The first electron miniband of a GaAs/AlGaAs superlattice with eight layers in 52.7 nm

At zero in-plane momentum, an electron's envelope u(z) has H = −(d/dz) p (d/dz) + V, with p = (38.1/m) meV nm² for a relative mass m. These model layers repeat without end:

layer | material | d (nm) | V (meV) | m
1 | Al0.2Ga0.8As | 1.2 | 165 | 0.084
2 | GaAs | 10 | 0 | 0.067
3 | Al0.2Ga0.8As | 2 | 165 | 0.084
4 | GaAs | 12 | 0 | 0.067
5 | Al0.2Ga0.8As | 3.5 | 165 | 0.084
6 | GaAs | 12 | 0 | 0.067
7 | Al0.2Ga0.8As | 2 | 165 | 0.084
8 | GaAs | 10 | 0 | 0.067

Enclose miniband 1 for all Bloch vectors, in meV.

All bounds are rounded outwards (lower ones down, upper ones up). Widths, gaps and percentages come from the printed bounds.

A free (Neumann) cut lets u jump, so it can only lower the levels. A hard (Dirichlet) one forces u = 0, and can only raise them. Neither leaves any dependence on the Bloch vector. Cutting all eight interfaces leaves boxes with levels V + p(jπ/d)², from j = 0 if free and j = 1 if hard. Here p ≈ 453.6, 568.7, 453.6, 568.7, 453.6, 568.7, 453.6, 568.7 and pπ²/d² ≈ 3109, 56.1, 1119, 39.0, 365, 39.0, 1119, 56.1. Rounded outwards, the free levels start 0, 0 and the hard ones 39, 39.

Cutting through the middles of layers 1, 3, 5 and 7 leaves four wells.

between layers | lowest free levels ≥ | lowest hard levels ≤
1 and 3 | 16.12, 79.38 | 40.07
3 and 5 | 16.68 | 25.82, 103.53
5 and 7 | 16.68 | 25.82, 103.53
7 and 1 | 16.12, 79.38 | 40.07

Sorted, these put miniband 1 in [16.12, 25.82] and miniband 2 above 16.12, which doesn't separate them.

Each level is certified by a count. A layer's solution with end values u and w gives ⟨H − E⟩ = a(u² + w²) − 2buw, where q = √(|E − V|/p), a = pq cot qd and b = pq/sin qd (hyperbolic if E < V). Adding these forms gives an exact Schur complement, a cyclic matrix in which neighbouring interfaces couple by −b (the last by +b if u is antiperiodic). So the levels below E number Σ ⌊qd/π⌋, over layers with E > V, plus that matrix's negative pivots (Wittrick–Williams).

By Floquet theory the bottom of miniband 1 is the first periodic level. At E = 16.39, with p and q unrounded in the later columns:

layer | E − V | q | qd | a | b
1 | −148.61 | 0.5724 | 0.687 | 435.631 | 349.813
2 | 16.39 | 0.1698 | 1.698 | −12.319 | 97.324
3 | −148.61 | 0.5724 | 1.145 | 318.158 | 183.901
4 | 16.39 | 0.1698 | 2.037 | −48.611 | 108.089
5 | −148.61 | 0.5724 | 2.003 | 269.246 | 71.331
6 | 16.39 | 0.1698 | 2.037 | −48.611 | 108.089
7 | −148.61 | 0.5724 | 1.145 | 318.158 | 183.901
8 | 16.39 | 0.1698 | 1.698 | −12.319 | 97.324

From the interface before layer 1, the diagonal is 423.312, 423.312, 305.839, 269.547, 220.635, 220.635, 269.547, 305.839 and the corner entry −97.324. These rounded entries have pivots 423, 134, 235, 126, 128, 181, 205, 0.35, of the same signs as the exact ones, so the count is 0 + 0 = 0 and the bottom is above 16.39.

The top of miniband 1 is the first antiperiodic level. At E = 17.14:

layer | E − V | q | qd | a | b
1 | −147.86 | 0.5710 | 0.685 | 435.348 | 349.947
2 | 17.14 | 0.1736 | 1.736 | −16.472 | 100.091
3 | −147.86 | 0.5710 | 1.142 | 317.732 | 184.088
4 | 17.14 | 0.1736 | 2.083 | −55.554 | 113.283
5 | −147.86 | 0.5710 | 1.998 | 268.665 | 71.526
6 | 17.14 | 0.1736 | 2.083 | −55.554 | 113.283
7 | −147.86 | 0.5710 | 1.142 | 317.732 | 184.088
8 | 17.14 | 0.1736 | 1.736 | −16.472 | 100.091

From the interface before layer 1, the diagonal is 418.876, 418.876, 301.260, 262.178, 213.111, 213.111, 262.178, 301.260 and the corner entry 100.091. These rounded entries have pivots 419, 127, 222, 110, 96.0, 160, 182, −0.37, of the same signs as the exact ones, so the count is 0 + 1 = 1 and the top is below 17.14.

Bisecting on the same count gives the levels for each choice of cut:

cut at | bottom ≥ | top ≤ | excess over the last row's width | time
every interface | 0 | 39 | 5149% | –
every barrier | 16.12 | 25.82 | 1206% | 0.3 s
middle of layer 1 only | 16.39 | 18.61 | 199% | 0.1 s on average
middle of layer 2 only | 15.76 | 18.42 | 258% | –
middle of layer 3 only | 16.35 | 17.85 | 102% | –
middle of layer 4 only | 16.05 | 17.44 | 87% | –
middle of layer 5 only | 16.393 | 17.136 | none to these digits | –
middle of layer 6 only | 16.05 | 17.44 | 87% | –
middle of layer 7 only | 16.35 | 17.85 | 102% | –
middle of layer 8 only | 15.76 | 18.42 | 258% | –
no cut | 16.393 | 17.136 | – | 0.1 s

The free cut in layer 3 loses about 0.043 at the bottom. Adding γu² just after it and subtracting γu² just before it changes nothing in the uncut crystal, but makes the bound 16.384 at γ = −4.9, 16.393 at γ = −9.8 and 16.341 at γ = −20 meV nm. These γ are chosen from the uncut crystal's edge state, as about half, once and twice its p(du/dz)/u ≈ −9.78 there.

With no cut, the bottom is also at most 16.394 and the top at least 17.135, so the width lies in [0.741, 0.743]. Miniband 2 starts in [18.602, 18.603], so the gap above lies in [1.466, 1.468].